LiHe⁴⁺ at a bond length of 0.4 in a spheroidal cavity and in an electric field: a lower bound from the local energy, built term by term

An electron moves around two fixed nuclei on the z axis: A, of charge 3, at z = −0.2, and B, of charge 2, at z = 0.2. Its distances are a from A and b from B. An electric field of 8 is parallel to z. A hard wall confines it to a + b ≤ 0.8. E is the ground-state energy. In atomic units, without the constant Coulomb energy between A and B,
  H = −∇²/2 + V, with V = −3/a − 2/b + 8z.
A large variational calculation gives E ≈ 12.8315 (computed). The task is to prove a lower bound without a basis set.

The configurations are |a − b| ≤ 0.4 ≤ a + b ≤ 0.8. Let c = (a² + b² − 0.16)/(2ab), the cosine of the angle between the directions to A and B. Also z = (a² − b²)/0.8. The lowest state is unique and has no nodes, so it is a function of a and b. With Δ = ∇²,
  |∇a|² = 1, |∇b|² = 1, ∇a·∇b = c, Δa = 2/a, Δb = 2/b.

The local energy of φ = exp(−S) is
  W = Hφ/φ = V + ΔS/2 − |∇S|²/2.
For any state ψ of this form, integration by parts gives ⟨ψ|H − W|ψ⟩ = ∫|∇ψ − ψ∇φ/φ|²/2 ≥ 0, so E ≥ inf W (Barta's inequality). Here S must be finite inside the region. It may have cusps, but no kink across a surface, which would add a delta function to W. W is concave in the coefficients of S, so optimizing them is a convex problem with one constraint for each configuration, and only a few constraints are active. Adding a multiple of f to S changes W at the rate Δf/2 − ∇S·∇f. It can raise the best bound by at most its coefficient times the sum of these rates, weighted by the active constraints' Lagrange multipliers. Limits are for ε → 0⁺. Where W diverges, the constraint is that its leading coefficient is not negative, and the rates are those of that coefficient. The rates use the printed coefficients. Multipliers and optimized values are only computed. The multipliers add up to 1, apart from those where W diverges, and negligible ones are left out. “Proved” means that W ≥ the bound, with its denominators cleared, was verified rigorously for all configurations by Bernstein subdivision. Proved bounds are rounded down, and the gaps and their percentages come from the bounds and E as printed.

Start with S = αa + βb + γ ln(0.8 − a − b), for which
  W = (α − 3)/a + (β − 2)/b + 8z − γ/(a(0.8 − a − b)) − γ/(b(0.8 − a − b)) − γ/(0.8 − a − b)² − γc/(0.8 − a − b)² − (α − γ/(0.8 − a − b))²/2 − (β − γ/(0.8 − a − b))²/2 − c(α − γ/(0.8 − a − b))(β − γ/(0.8 − a − b)).
With γ = −1, β = 0.6 and α = 1.6, E ≥ 8.8 is proved, which leaves a gap of 4.0 to the computed E.
At the optimum, the active constraints are:
  (1) a = 0.223, b = 0.298 (on the side of A): multiplier 1
  (2) a = 0.6 − ε, b = 0.2 − ε (at the wall, on the axis, on the side of B): ε²W → −γ²/2 − γ/2, multiplier 21

Each new term comes from a scan of simple ones, with constants sized from the variational wave function. Every candidate in turn is added, with all the coefficients roughly optimized, and one is picked by how much of the gap it closes, with a penalty for a long Δf. The other candidates shown are sampled afterwards, favouring those that gain, but leaving out any that beat it or nearly tie. Pairs of the candidates shown are tried too, though some may be skipped. A pair is kept only if it looks clearly better than those tried that include the term picked and have no tiny coefficient. The search also tries dropping a term that it added earlier, or changing any constant in it. These tries are reported only when they are adopted.

Round 1. About 55 candidates are tried for a term δf, including these:
  f = ln(0.5 + a² + b²), Δf = 8(83 + 50a² + 50b²)/(25(1 + 2a² + 2b²)²).
  f = 1/(a + b), Δf = −8/(25ab(a + b)³).
  f = ab/(a + b), Δf = −2(4ab − 25a⁴ − 25a³b − 25ab³ − 25b⁴)/(25ab(a + b)³).
  f = ab, Δf = 2a/b + 2b/a + 2c.
  f = (a − b)²/(0.1 + (a − b)²), Δf = 4(4 − 195a² + 390ab − 195b² + 250a⁴ − 1000a³b + 1500a²b² − 1000ab³ + 250b⁴)/(5ab(1 + 10a² − 20ab + 10b²)³).
  f = a², Δf = 6.
With all the coefficients optimized again:
  f | rates at (1), (2) | weighted sum | best δ | bound
  ln(0.5 + a² + b²) | 2.5, 0 | 2.5 | 1.2 | 11.5
  1/(a + b) | 12, 0 | 12 | 0.068 | 9.5
  ab/(a + b) | −1.1, 0 | −1.1 | −1.4 | 10.4
  ab | −0.17, 0 | −0.17 | −3.1 | 9.3
  (a − b)²/(0.1 + (a − b)²) | 16, 0 | 16 | 0.065 | 9.4
  a² | 0.99, 0 | 0.99 | 1.6 | 10.3
Keep ln(0.5 + a² + b²), so that S = αa + βb + γ ln(0.8 − a − b) + δ ln(0.5 + a² + b²).
With δ = 1.1, γ = −1, β = −0.4 and α = 0.8, E ≥ 11.42 is proved, which leaves a gap of 1.4.
At the optimum, the active constraints are:
  (1) a = 0.174, b = 0.378 (on the side of A): multiplier 0.87
  (2) a = 0.34, b = 0.06 (between A and B, on the side of B): multiplier 0.13
  (3) a = 0.6 − ε, b = 0.2 − ε (at the wall, on the axis, on the side of B): ε²W → −γ²/2 − γ/2, multiplier 23
Constraint (2) lies on a = 0.2 + 0.5ℓ, b = 0.2 − 0.5ℓ for some ℓ, where
  W = 4ℓ + 5(2α − 5γ − 6)/(2 + 5ℓ) + 5(2β − 5γ − 4)/(2 − 5ℓ) + 6δ/(0.58 + 0.5ℓ²) − δ(2 + 5ℓ)²/(50(0.58 + 0.5ℓ²)²) + δ(4 − 25ℓ²)/(25(0.58 + 0.5ℓ²)²) − δ(2 − 5ℓ)²/(50(0.58 + 0.5ℓ²)²) − (α − β + 0.2δ(2 + 5ℓ)/(0.58 + 0.5ℓ²) − 0.2δ(2 − 5ℓ)/(0.58 + 0.5ℓ²))²/2.

Round 2. About 55 candidates are tried for a term ηf, including these:
  f = (a − b)³, Δf = −6a²/b + 30a + 6b²/a − 30b − 12ac + 12bc.
  f = ln(1.1 − a − b), Δf = −2/(a(1.1 − a − b)) − 2/(b(1.1 − a − b)) − 2(1 + c)/(1.1 − a − b)².
  f = ln(0.2 + ab), Δf = 2a/(b(0.2 + ab)) + 2b/(a(0.2 + ab)) + 2c/(0.2 + ab) − a²/(0.2 + ab)² − b²/(0.2 + ab)² − 2abc/(0.2 + ab)².
  f = a²/(0.02 + a²), Δf = 6/(0.02 + a²) − 14a²/(0.02 + a²)² + 8a⁴/(0.02 + a²)³.
  f = a².
With all the coefficients optimized again:
  f | rates at (1), (2), (3) | weighted sum | best η | bound
  (a − b)³ | −0.77, −0.90, 0 | −0.79 | −0.42 | 11.63
  ln(1.1 − a − b) | 1.6, −28, 0 | −2.2 | −0.27 | 11.96
  ln(0.2 + ab) | −3.0, 24, 0 | 0.51 | 0.21 | 11.53
  a²/(0.02 + a²) | −12, −2.1, 0 | −11 | −0.040 | 11.77
  a² | 0.95, 1.5, 0 | 1.0 | 0.60 | 12.03
Keep a², so that S = αa + βb + γ ln(0.8 − a − b) + δ ln(0.5 + a² + b²) + ηa².
With η = 0.6, δ = 1.1, γ = −1, β = −0.4 and α = 0.56, E ≥ 11.99 is proved, which leaves a gap of 0.84.
At the optimum, the active constraints are:
  (1) a = 0.286, b = 0.291 (on the side of A): multiplier 0.56
  (2) a = 0.247, b = 0.324 (on the side of A): multiplier 0.26
  (3) a = 0.05, b = 0.35 (between A and B, on the side of A): multiplier 0.11
  (4) a = 0.335, b = 0.065 (between A and B, on the side of B): multiplier 0.07
  (5) a = 0.6 − ε, b = 0.2 − ε (at the wall, on the axis, on the side of B): ε²W → −γ²/2 − γ/2, multiplier 19

Round 3. Try other constants in the term ln(0.5 + a² + b²), written as ln(k + a² + b²):
  k = 0.1: 11.00
  k = 0.2: 11.45
  k = 1: 12.29
  k = 3: 12.39
Keep k = 3, so that S = αa + βb + γ ln(0.8 − a − b) + δ ln(3 + a² + b²) + ηa².
With η = 0.46, δ = 5.4, γ = −1, β = −0.36 and α = 0.599, E ≥ 12.37 is proved, which leaves a gap of 0.46.
At the optimum, the active constraints are:
  (1) a = 0.286, b = 0.356 (on the side of A): multiplier 0.4898
  (2) a = 0.11, b = 0.29 (between A and B, on the side of A): multiplier 0.32
  (3) a = 0.28, b = 0.12 (between A and B, on the side of B): multiplier 0.19
  (4) a = 0.59, b = 0.19 (on the axis, on the side of B): multiplier 0.0002

Round 4. About 50 candidates are tried for a term ζf, including these:
  f = (a − b)⁵, Δf = 10(a − b)⁴/a − 10(a − b)⁴/b + 40(1 − c)(a − b)³.
  f = ln(a + b), Δf = 2/(a(a + b)) + 2/(b(a + b)) − 2(1 + c)/(a + b)².
  f = ln(1.1 − a − b).
  f = (a − b)², Δf = 12 − 4a/b − 4b/a − 4c.
  f = a²/(0.5 + a), Δf = 6/(0.5 + a) − 6a/(0.5 + a)² + 2a²/(0.5 + a)³.
  f = 1/(a + b).
With all the coefficients optimized again:
  f | rates at (1), (2), (3), (4) | weighted sum | best ζ | bound
  (a − b)⁵ | −0.0052, −0.21, 0.14, −0.46 | −0.043 | −0.58 | 12.41
  ln(a + b) | −23, 31, 30, −260 | 4.3 | 0.061 | 12.55
  ln(1.1 − a − b) | 22, −18, −17, 600 | 1.9 | 0.069 | 12.45
  (a − b)² | 1.5, 2.3, 1.3, −2.9 | 1.7 | 0.15 | 12.53
  a²/(0.5 + a) | −3.27, 3.94, 1.58, −80.0 | −0.057 | no gain (meaning under about 1% of what is left to gain)
  1/(a + b) | 40, −78, −74, 340 | −19 | −0.016 | 12.56
Keep 1/(a + b), so that S = αa + βb + γ ln(0.8 − a − b) + δ ln(3 + a² + b²) + ηa² + ζ/(a + b).
With ζ = −0.016, η = 0.5, δ = 5.8, γ = −0.999, β = −0.505 and α = 0.47, E ≥ 12.54 is proved, which leaves a gap of 0.29.
At the optimum, the active constraints are:
  (1) a = 0.15, b = 0.368 (on the side of A): multiplier 0.717
  (2) a = 0.313, b = 0.09 (on the side of B): multiplier 0.19
  (3) a = 0.47, b = 0.23 (on the side of B): multiplier 0.09
  (4) a = 0.583, b = 0.183 (on the axis, on the side of B): multiplier 0.003

Round 5. About 40 candidates are tried for a term κf, including these:
  f = ln(0.05 + a² + b²), Δf = 16(31 + 100a² + 100b²)/(1 + 20a² + 20b²)².
  f = (a − b)⁴, Δf = 8(a − b)³/a − 8(a − b)³/b + 24(1 − c)(a − b)².
  f = b²/(0.3 + b), Δf = 6/(0.3 + b) − 6b/(0.3 + b)² + 2b²/(0.3 + b)³.
  f = ln(0.3 + b²), Δf = 6/(0.3 + b²) − 4b²/(0.3 + b²)².
  f = b²/(0.3 + b²), Δf = 6/(0.3 + b²) − 14b²/(0.3 + b²)² + 8b⁴/(0.3 + b²)³.
With all the coefficients optimized again:
  f | rates at (1), (2), (3), (4) | weighted sum | best κ | bound
  ln(0.05 + a² + b²) | −0.55, 27, −65, −220 | −1.8 | −0.023 | 12.575
  (a − b)⁴ | 0.43, 0.63, 0.14, −0.96 | 0.44 | 0.25 | 12.652
  b²/(0.3 + b) | −1.0, 6.8, −8.0, −34 | −0.25 | −0.46 | 12.604
  ln(0.3 + b²) | −1.91, 10.7, −14.5, −59.7 | −0.82 | −0.20 | 12.639
  b²/(0.3 + b²) | −2.3, 10, −13, −54 | −1.1 | −0.13 | 12.625
Keep (a − b)⁴, so that S = αa + βb + γ ln(0.8 − a − b) + δ ln(3 + a² + b²) + ηa² + ζ/(a + b) + κ(a − b)⁴.
With κ = 0.25, ζ = −0.016, η = 0.52, δ = 5.7, γ = −1, β = −0.503 and α = 0.47, E ≥ 12.645 is proved, which leaves a gap of 0.19.
At the optimum, the active constraints are:
  (1) a = 0.225, b = 0.337 (on the side of A): multiplier 0.74
  (2) a = 0.324, b = 0.084 (on the side of B): multiplier 0.17
  (3) a = 0.044, b = 0.401 (on the side of A): multiplier 0.08
  (4) a = 0.577, b = 0.177 (on the axis, on the side of B): multiplier 0.01
  (5) a = 0.2 − ε, b = 0.6 − ε (at the wall, on the axis, on the side of A): ε²W → −γ²/2 − γ/2, multiplier 0.33

Round 6. About 40 candidates are tried for a term νf, including these:
  f = ln(0.2 + ab).
  f = ln(0.3 + b²).
  f = b²/(0.3 + b²).
One more from the sample is left out, because its weighted sum of rates is unreliable.
With all the coefficients optimized again:
  f | rates at (1), (2), (3), (4), (5) | weighted sum | best ν | bound
  ln(0.2 + ab) | −4.5, 15, 33, −100, 0 | 0.86 | 0.074 | 12.672
  ln(0.3 + b²) | −2.43, 10.5, −2.24, −41.4, 0 | −0.61 | −0.15 | 12.698
  b²/(0.3 + b²) | −2.7, 10, −2.4, −38, 0 | −0.87 | −0.082 | 12.688
Keep ln(0.3 + b²), so that S = αa + βb + γ ln(0.8 − a − b) + δ ln(3 + a² + b²) + ηa² + ζ/(a + b) + κ(a − b)⁴ + ν ln(0.3 + b²).
With ν = −0.15, κ = 0.2, ζ = −0.014, η = 0.23, δ = 6.63, γ = −1, β = −0.425 and α = 0.466, E ≥ 12.692 is proved, which leaves a gap of 0.14.
At the optimum, the active constraints are:
  (1) a = 0.283, b = 0.156 (on the side of B): multiplier 0.38
  (2) a = 0.186, b = 0.398 (on the side of A): multiplier 0.33
  (3) a = 0.369, b = 0.263 (on the side of B): multiplier 0.21
  (4) a = 0.038, b = 0.398 (on the side of A): multiplier 0.08
  (5) a = 0.2 − ε, b = 0.6 − ε (at the wall, on the axis, on the side of A): ε²W → −γ²/2 − γ/2, multiplier 16

Round 7. About 35 candidates are tried for a term τf, including these:
  f = a²/(0.5 + a).
  f = a²/(0.2 + a²), Δf = −10(5a² − 3)/(1 + 5a²)³.
  f = (a − b)³.
  f = (a − b)²/(0.05 + (a − b)²), Δf = 8(4 − 315a² + 630ab − 315b² + 500a⁴ − 2000a³b + 3000a²b² − 2000ab³ + 500b⁴)/(5ab(1 + 20a² − 40ab + 20b²)³).
  f = (a + b)³, Δf = 6a²/b + 30a + 6b²/a + 30b + 12ac + 12bc.
  f = (a − b)⁵.
With all the coefficients optimized again:
  f | rates at (1), (2), (3), (4), (5) | weighted sum | best τ | bound
  a²/(0.5 + a) | 0.96, −0.10, −4.3, 4.7, 0 | −0.20 | −0.040 | 12.703
  a²/(0.2 + a²) | 0.69, −1.0, −10, 13, 0 | −1.1 | −0.0074 | 12.703
  (a − b)³ | 0.97, −0.64, 0.41, 7.2, 0 | 0.82 | 0.089 | 12.746
  (a − b)²/(0.05 + (a − b)²) | −16, −14, −1.4, −33, 0 | −14 | −0.0010 | 12.702
  (a + b)³ | 5.1, −2.2, −9.1, 15, 0 | 0.50 | 0.014 | 12.703
  (a − b)⁵ | 0.059, −0.12, 0.017, 1.1, 0 | 0.074 | 0.22 | 12.707
Keep (a − b)³, so that S = αa + βb + γ ln(0.8 − a − b) + δ ln(3 + a² + b²) + ηa² + ζ/(a + b) + κ(a − b)⁴ + ν ln(0.3 + b²) + τ(a − b)³.
With τ = 0.09, ν = −0.19, κ = 0.31, ζ = −0.015, η = 0.13, δ = 7.03, γ = −1, β = −0.4485 and α = 0.444, E ≥ 12.743 is proved, which leaves a gap of 0.089.

In all, S = 0.444a − 0.4485b − ln(0.8 − a − b) + 7.03 ln(3 + a² + b²) + 0.13a² − 0.015/(a + b) + 0.31(a − b)⁴ − 0.19 ln(0.3 + b²) + 0.09(a − b)³
gives E ≥ 12.743. The gap is 2.2% of the first one. Optimized, all the terms give 12.746, and leaving out one that was added earlier would give:
  without ln(3 + a² + b²): 12.01
  without a²: 12.728
  without 1/(a + b): 12.49
  without (a − b)⁴: 12.641
  without ln(0.3 + b²): 12.652